Completing the square for a well between two plateaus

(a) A particle on the line has H = −d²/dx² + V with V = 20 tanh⁴x − 4 tanh x (ħ²/2m = 1). E₀ is its lowest energy. Bound E₀ from below by factorizing H, and from above by a trial state.
(b) As in (a), with V = 20 tanh⁴x − 9 tanh x.

Bounds are rounded outwards (lower ones down, upper ones up). Gaps, and the percentages by which bounds miss, come from the rounded numbers as printed.

(a) Put t = tanh x ∈ (−1, 1), so that t′ = 1 − t² and V = 20t⁴ − 4t, which tends to 24 on the left and 16 on the right.

For real W(x), integrating ‖ψ′ + Wψ‖² by parts gives H = A†A + U, with A = d/dx + W and U = V + W′ − W². As A†A ≥ 0, E₀ ≥ inf U, and a number lies under U if the difference can be written with no negative term.

With W = at², U = (20 − a²)t⁴ − 2at³ + (2a − 4)t, and inf U is largest near a = 2.02. For W = 2t²,
  W′ = 4t − 4t³ and W² = 4t⁴
  U = 16t⁴ − 4t³
  U + 1/32 = 16t⁴ − 4t³ + 1/32 = (t − 1/4)²[16(t + 1/8)² + 1/4] + t²/2 ≥ 0
so E₀ ≥ −1/32 > −0.032.

With W = bt + a, U = 20t⁴ − (b² + b)t² − (2ab + 4)t + b − a², and inf U is largest near a = −0.769 and b = 2.60. For W = 8t/3 − 2/3,
  W′ = 8/3 − 8t²/3 and W² = 64t²/9 − 32t/9 + 4/9
  U = 20t⁴ − 88t²/9 − 4t/9 + 20/9
  U − 3/4 = 20t⁴ − 88t²/9 − 4t/9 + 53/36 = 20(t² − 1/4)² + (2/9)(1 − t)² ≥ 0
so E₀ ≥ 3/4 = 0.75.

With W = kt³ + bt + a, U = −k²t⁶ + (−2bk − 3k + 20)t⁴ − 2akt³ + (−b² − b + 3k)t² − (2ab + 4)t + b − a², and inf U is largest near a = −0.714, b = 2.34 and k = 1.69. For W = 7t³/4 + 23t/10 − 7/10,
  W′ = −21t⁴/4 + 59t²/20 + 23/10 and W² = 49t⁶/16 + 161t⁴/20 − 49t³/20 + 529t²/100 − 161t/50 + 49/100
  U = −49t⁶/16 + 67t⁴/10 + 49t³/20 − 117t²/50 − 39t/50 + 181/100
  U − 23/16 = (t + 1)[(t − 2/5)²[(t + 3/5)²(343/80 − 49t/16) + (23t/40 + 67523/107200)] + (5041/21440)(t − 576/1775)²] ≥ 0
so E₀ ≥ 23/16 > 1.437.

Upper bound. The mean energy of any trial state is at least E₀. Take ψ = φ = e^(3x/4) (sech x)^(7/2), so that ψ′/φ = 3/4 − 7t/2. Averaging over the normalized φ², (n + 7)⟨tⁿ⁺¹⟩ = n⟨tⁿ⁻¹⟩ + (3/2)⟨tⁿ⟩, so ⟨t⟩ = 3/14, ⟨t²⟩ = 37/224 and ⟨t⁴⟩ = 109/1792. Then
  kinetic = ⟨49t²/4 − 21t/4 + 9/16⟩ = 259/128 − 9/8 + 9/16 = 187/128
  potential = ⟨20t⁴ − 4t⟩ = 545/448 − 6/7 = 23/64
and E₀ ≤ 187/128 + 23/64 = 233/128 < 1.821.

So 1.437 ≤ E₀ ≤ 1.821, a gap of 13% of the zero-point energy (2.87). Numerically (uncertified) E₀ ≈ 1.7667. On the same scale the lower bounds −0.032, 0.750 and 1.437 miss it by 63%, 35% and 11%, and the upper by 1.9%. In the numerical state, and for the last W, ⟨A†A⟩ makes up 4% of E₀ − 23/16 and ⟨U − 23/16⟩ the other 96%.

(b) Put t = tanh x ∈ (−1, 1), so that t′ = 1 − t² and V = 20t⁴ − 9t, which tends to 29 on the left and 11 on the right.

With W = at², U = (20 − a²)t⁴ − 2at³ + (2a − 9)t, and inf U is largest near a = 3.00. For W = 3t²,
  W′ = 6t − 6t³ and W² = 9t⁴
  U = 11t⁴ − 6t³ − 3t
  U + 17/10 = 11t⁴ − 6t³ − 3t + 17/10 = 11(t² − 3t/11 − 1/5)² + (7/2)(t − 3/5)² + 9t²/110 ≥ 0
so E₀ ≥ −17/10 = −1.7.

With W = bt² + a, U = (20 − b²)t⁴ − 2bt³ − 2abt² + (2b − 9)t − a², and inf U is largest near a = −0.610 and b = 3.97. For W = 4t² − 2/3,
  W′ = 8t − 8t³ and W² = 16t⁴ − 16t²/3 + 4/9
  U = 4t⁴ − 8t³ + 16t²/3 − t − 4/9
  U + 21/40 = 4t⁴ − 8t³ + 16t²/3 − t + 29/360 = 4(t² − t + 1/8)² + t²/3 + 13/720 ≥ 0
so E₀ ≥ −21/40 > −0.53.

With W = kt² + bt + a, U = (20 − k²)t⁴ − (2bk + 2k)t³ − (2ak + b² + b)t² + (−2ab + 2k − 9)t + b − a², and inf U is largest near a = −1.30, b = 1.61 and k = 2.73. For W = 14t²/5 + 8t/5 − 13/10,
  W′ = −28t³/5 − 8t²/5 + 28t/5 + 8/5 and W² = 196t⁴/25 + 224t³/25 − 118t²/25 − 104t/25 + 169/100
  U = 304t⁴/25 − 364t³/25 + 78t²/25 + 19t/25 − 9/100
  U + 4/25 = (304/25)(t² − 91t/152 − 1/16)² + (1/4)(t − 3/10)² + 3t²/95 ≥ 0
so E₀ ≥ −4/25 = −0.16.

Upper bound. Take ψ = φ = e^(2x) (sech x)^(9/2), so that ψ′/φ = 2 − 9t/2. Averaging over the normalized φ², (n + 9)⟨tⁿ⁺¹⟩ = n⟨tⁿ⁻¹⟩ + 4⟨tⁿ⟩, so ⟨t⟩ = 4/9, ⟨t²⟩ = 5/18 and ⟨t⁴⟩ = 103/792. Then
  kinetic = ⟨81t²/4 − 18t + 4⟩ = 45/8 − 8 + 4 = 13/8
  potential = ⟨20t⁴ − 9t⟩ = 515/198 − 4 = −277/198
and E₀ ≤ 13/8 − 277/198 = 179/792 < 0.23.

So −0.16 ≤ E₀ ≤ 0.23, a gap of 11% of the zero-point energy (3.40). Numerically (uncertified) E₀ ≈ 0.146. On the same scale the lower bounds −1.70, −0.53 and −0.16 miss it by 54%, 20% and 9.0%, and the upper by 2.5%. In the numerical state, and for the last W, ⟨A†A⟩ makes up 22% of E₀ + 4/25 and ⟨U + 4/25⟩ the other 78%.